Bazley's bounds for two charged anyons with statistics parameter 1/2 in a trap

Two anyons in a plane gain the phase exp(iπα), α = 1/2, on exchange, and their wavefunction vanishes at contact. They have H = ½(p₁² + p₂² + r₁² + r₂²) + V in oscillator units, with V = 1/r at distance r. E is the third level with relative angular momentum −2 + α and an unexcited centre of mass.

Bounds are rounded outwards (lower ones down, upper ones up). Gaps and other percentages come from the printed numbers.

Write the state as f(r) times the free r^(3/2) exp(−r²/4). On f, H = 7/2 + K + V, and means ⟨…⟩ have the weight r⁴ exp(−r²/2). Here Krᵏ = k rᵏ − k(k + 3) rᵏ⁻², so Kr² = −10 + 2r² and Kr⁴ = −28r² + 4r⁴. ⟨Krᵏ⟩ = 0 and ⟨r⟩ = μ = (8/3)√(2/π) ≈ 2.127692 give ⟨r²⟩ = 5, ⟨r³⟩ = 6μ, ⟨r⁴⟩ = 35, ⟨r⁵⟩ = 48μ, ⟨r⁶⟩ = 315, ⟨r⁷⟩ = 480μ, ⟨r⁸⟩ = 3465 and ⟨r⁹⟩ = 5760μ.

K has eigenfunctions f₀ = 1, f₁ = 1 − (1/5)r² and f₂ = 1 − (2/5)r² + (1/35)r⁴, at 0, 2 and 4, and ⟨f₁²⟩ = ⟨1 − (2/5)r² + (1/25)r⁴⟩ = 1 − 2 + 7/5 = 2/5 and ⟨f₂²⟩ = ⟨1 − (4/5)r² + (38/175)r⁴ − (4/175)r⁶ + (1/1225)r⁸⟩ = 1 − 4 + 38/5 − 36/5 + 99/35 = 8/35. If P projects on the first n, Schwarz's inequality gives Bazley's V ≥ P(PV⁻¹P)⁻¹P. K plus this smaller operator is an n × n matrix with all other levels untouched, so its levels are lower bounds. V⁻¹ = r needs
⟨f₀|r|f₀⟩ = ⟨r⟩ = μ
⟨f₀|r|f₁⟩ = ⟨r − (1/5)r³⟩ = μ − (6/5)μ = −(1/5)μ
⟨f₁|r|f₁⟩ = ⟨r − (2/5)r³ + (1/25)r⁵⟩ = μ − (12/5)μ + (48/25)μ = (13/25)μ
⟨f₀|r|f₂⟩ = ⟨r − (2/5)r³ + (1/35)r⁵⟩ = μ − (12/5)μ + (48/35)μ = −(1/35)μ
⟨f₁|r|f₂⟩ = ⟨r − (3/5)r³ + (19/175)r⁵ − (1/175)r⁷⟩ = μ − (18/5)μ + (912/175)μ − (96/35)μ = −(23/175)μ
⟨f₂|r|f₂⟩ = ⟨r − (4/5)r³ + (38/175)r⁵ − (4/175)r⁷ + (1/1225)r⁹⟩ = μ − (24/5)μ + (1824/175)μ − (384/35)μ + (1152/245)μ = (433/1225)μ.
Normalized, V⁻¹ ≈ [[2.128, −0.6728, −0.1272], [−0.6728, 2.766, −0.9248], [−0.1272, −0.9248, 3.290]], which is inverted before rounding.
For n = 3, inverting and adding K gives [[0.5202, 0.1471, 0.0614], [0.1471, 2.4406, 0.1295], [0.0614, 0.1295, 4.3427]], with third eigenvalue 4.353 < 6, so E − 7/2 ≥ 4.352.

Rayleigh–Ritz in the same functions gives upper bounds. Here are the bounds on E − 7/2, with gaps relative to V's shift of this level, about 0.436.
n | lower | upper | gap
3 | 4.352 | 4.465 | 26%
4 | 4.399 | 4.442 | 9.9%
8 | 4.4288 | 4.4365 | 1.8%
16 | 4.4342 | 4.4360 | 0.41%
32 | 4.43549 | 4.43591 | 0.096%
The last step divides the gap by 0.41/0.096 ≈ 4.3 ≈ 2^2.1, and 95% of the rest is the lower bound's, measured from the middle of the final enclosure. Even functions miss the cusp f′(0)/f(0) = 1/4. Inner projections and Rayleigh–Ritz on 8 powers of r, odd ones included (30 ms), give 4.4358903534 ≤ E − 7/2 ≤ 4.4358903557. Altogether 7.9358903534 ≤ E ≤ 7.9358903557.